A sum of squares for the transverse-field Ising model on an infinite decorated chain of three sites per cell

Each site has a spin ½ with Pauli matrices X, Y, Z, and a string is a product of these. H is the sum of h over all shifts of the site numbers by multiples of 3. Enclose the ground-state energy per cell, e₀, for
  (a) h = −2Z₁Z₂ − 2Z₁Z₃ − 2Z₁Z₄ − 3X₁ − 2X₂ − 2X₃
  (b) h = −3Z₁Z₂ − 3Z₁Z₃ − 3Z₁Z₄ − 5X₁ − 4X₂ − 4X₃
  (c) h = 3Z₁Z₂ + 3Z₁Z₃ + Z₁Z₄ − 5X₁ − 3X₂ − 3X₃

Bounds are rounded outwards (lower ones down, upper ones up). Unless stated otherwise, percentages come from the rounded numbers as printed.

(a) Giving each term its own lowest eigenvalue, e₀ ≥ −13. The aim is to write the energy as a constant plus squares A†A, whose means cannot be negative. H is unchanged by shifts. Average the ground state over them, and write ≃ between operators that then have equal means. In A†A, two strings with real coefficients leave a cross term only if they commute, and a relative factor i reverses that. Take
  A₁ = 3 − 4Z₁Z₂ − X₁ + 3iZ₁Y₂
    A₁†A₁ = 35 − 24Z₁Z₂ − 6X₁ − 24X₂ − 6Y₁Y₂
  A₂ = 2 − 6Z₁Z₃ + 2Z₁Z₄ + 5iZ₁Y₃
    A₂†A₂ = 69 − 24Z₁Z₃ + 8Z₁Z₄ − 24Z₃Z₄ − 60X₃
  A₃ = 11 − 2Z₁Z₃ − 6Z₁Z₄ − 7X₁ − 2iZ₁Y₂ − iY₁Z₃ + Z₃Z₄
    A₃†A₃ = 216 − 70Z₁Z₃ − 136Z₁Z₄ − 150X₁ + 46Z₃Z₄ − 2X₁Z₃Z₄ + 28Y₁Y₂
Let W = 5A₁†A₁ + 2A₂†A₂ + A₃†A₃, and compare it with the energy term by term:
operator | coefficient in W | in 60h
Z₁Z₂ | 5·(−24) = −120 | −120
Z₁Z₃ | 2·(−24) − 70 = −118 | −120
Z₁Z₄ | 2·8 − 136 = −120 | −120
X₁ | 5·(−6) − 150 = −180 | −180
X₂ | 5·(−24) = −120 | −120
X₃ | 2·(−60) = −120 | −120
Y₁Y₂ | 5·(−6) + 28 = −2 | 0
Z₃Z₄ | 2·(−24) + 46 = −2 | 0
X₁Z₃Z₄ | −2 | 0
1 | 5·35 + 2·69 + 216 = 529 | 0
So 60h ≃ W − 529 − 2Z₁Z₃ + 2Y₁Y₂ + 2Z₃Z₄ + 2X₁Z₃Z₄. As ⟨W⟩ ≥ 0 and no string's mean exceeds 1 in size, e₀ ≥ (−529 − 2 − 2 − 2 − 2)/60 = −8.95.

For an upper bound, take these blocks side by side (unnormalized, with Z = 1 on ↑), repeated every three sites:
  |↑↑⟩ + |↑↓⟩ + 2|↓↑⟩ + 5|↓↓⟩ on sites 1 and 3, with ⟨X₁⟩ = 14/31, ⟨Z₁⟩ = −27/31, ⟨X₃⟩ = 22/31, ⟨Z₁Z₃⟩ = 21/31
  |↑⟩ + 2|↓⟩ on site 2, with ⟨X₂⟩ = 4/5, ⟨Z₂⟩ = −3/5
A term's mean is the product of its parts' means in the blocks. This gives ⟨h⟩ = −2·(−27/31)·(−3/5) − 2·(21/31) − 2·(−27/31)·(−27/31) − 3·(14/31) − 2·(4/5) − 2·(22/31) = −7968/961 ≤ −8.2913.

Hence −8.95 ≤ e₀ ≤ −8.2913, a gap of 7.9% of the trial energy's depth below the spectrum's mean (at 0). A ring of 12 sites gives −8.445 (uncertified). Of the unrounded lower bound's slack in that ring, in shares rounded to add up, the squares in turn hold 2%, 9%, 63%, and the leftover terms 26%.

(b) Term by term, e₀ ≥ −22. Average as before. Take
  A₁ = 4 − 9Z₁Z₃ + 8iZ₁Y₃ + 2iY₁Z₄
    A₁†A₁ = 165 − 72Z₁Z₃ − 144X₃ − 36X₁Z₃Z₄
  A₂ = 6 − 10Z₁Z₂ − 3X₁ + 8iZ₁Y₂
    A₂†A₂ = 209 − 120Z₁Z₂ − 36X₁ − 160X₂ − 48Y₁Y₂
  A₃ = 10 − 6Z₁Z₄ − 8X₁ − 3iZ₁Y₂ − 3iY₁Z₃
    A₃†A₃ = 218 − 120Z₁Z₄ − 160X₁ + 36X₁Z₃Z₄ + 48Y₁Y₂ − 48Z₁Z₃
Let W = A₁†A₁ + A₂†A₂ + A₃†A₃:
operator | in W | in 40h
Z₁Z₂ | −120 | −120
Z₁Z₃ | −72 − 48 = −120 | −120
Z₁Z₄ | −120 | −120
X₁ | −36 − 160 = −196 | −200
X₂ | −160 | −160
X₃ | −144 | −160
X₁Z₃Z₄ | −36 + 36 = 0 | 0
Y₁Y₂ | −48 + 48 = 0 | 0
1 | 165 + 209 + 218 = 592 | 0
So 40h ≃ W − 592 − 4X₁ − 16X₃. Thus e₀ ≥ (−592 − 4 − 16)/40 = −153/10 = −15.3.

For an upper bound, take the state, repeated every three sites:
  |↑↑↑⟩ + |↑↑↓⟩ + |↑↓↑⟩ + |↑↓↓⟩ + |↓↑↑⟩ + 2|↓↑↓⟩ + 2|↓↓↑⟩ + 4|↓↓↓⟩ on sites 1, 2 and 3, with ⟨X₁⟩ = 18/29, ⟨Z₁⟩ = −21/29, ⟨X₂⟩ = ⟨X₃⟩ = 24/29, ⟨Z₁Z₂⟩ = ⟨Z₁Z₃⟩ = 15/29
This gives ⟨h⟩ = −3·(15/29) − 3·(15/29) − 3·(−21/29)·(−21/29) − 5·(18/29) − 4·(24/29) − 4·(24/29) ≤ −14.4007.

Hence −15.3 ≤ e₀ ≤ −14.4007, a gap of 6.2% of the trial energy's depth below the spectrum's mean (at 0). A ring of 12 sites gives −14.702. The squares hold 9%, 3%, 76%, and the leftover terms 12%.

(c) Term by term, e₀ ≥ −18. Average as before. Take
  A₁ = 6 − 6X₁ + 3iY₁Z₂ + 2iZ₁Y₃ + 2iY₁Z₄
    A₁†A₁ = 89 − 72X₁ + 36Z₁Z₂ − 24Y₁Y₃ + 24Z₁Z₄ + 12Z₂Z₄
  A₂ = 6 + 2Z₁Z₂ − 5X₂ − Z₂Z₄
    A₂² = 66 + 24Z₁Z₂ − 60X₂ − 12Z₂Z₄ − 4Z₁Z₄
  A₃ = 4Z₁ + 5Z₃ − 2iY₁ − 4iY₃
    A₃†A₃ = 61 + 40Z₁Z₃ − 16X₁ − 40X₃ + 16Y₁Y₃
Let W = 2A₁†A₁ + 2A₂² + 3A₃†A₃:
operator | in W | in 40h
Z₁Z₂ | 2·36 + 2·24 = 120 | 120
Z₁Z₃ | 3·40 = 120 | 120
Z₁Z₄ | 2·24 + 2·(−4) = 40 | 40
X₁ | 2·(−72) + 3·(−16) = −192 | −200
X₂ | 2·(−60) = −120 | −120
X₃ | 3·(−40) = −120 | −120
Y₁Y₃ | 2·(−24) + 3·16 = 0 | 0
Z₂Z₄ | 2·12 + 2·(−12) = 0 | 0
1 | 2·89 + 2·66 + 3·61 = 493 | 0
So 40h ≃ W − 493 − 8X₁. Thus e₀ ≥ (−493 − 8)/40 = −12.525.

For an upper bound, take the state, repeated every three sites:
  3|↑↑↑⟩ + 4|↑↑↓⟩ + 4|↑↓↑⟩ + 6|↑↓↓⟩ + 6|↓↑↑⟩ + 4|↓↑↓⟩ + 4|↓↓↑⟩ + 3|↓↓↓⟩ on sites 1, 2 and 3, with ⟨X₁⟩ = 68/77, ⟨Z₁⟩ = 0, ⟨X₂⟩ = ⟨X₃⟩ = 72/77, ⟨Z₁Z₂⟩ = ⟨Z₁Z₃⟩ = −27/77
This gives ⟨h⟩ = 3·(−27/77) + 3·(−27/77) − 5·(68/77) − 3·(72/77) − 3·(72/77) = −934/77 ≤ −12.1298.

Hence −12.525 ≤ e₀ ≤ −12.1298, a gap of 3.3% of the trial energy's depth below the spectrum's mean (at 0). A ring of 12 sites gives −12.216. The squares hold 64%, 20%, 6%, and the leftover terms 10%.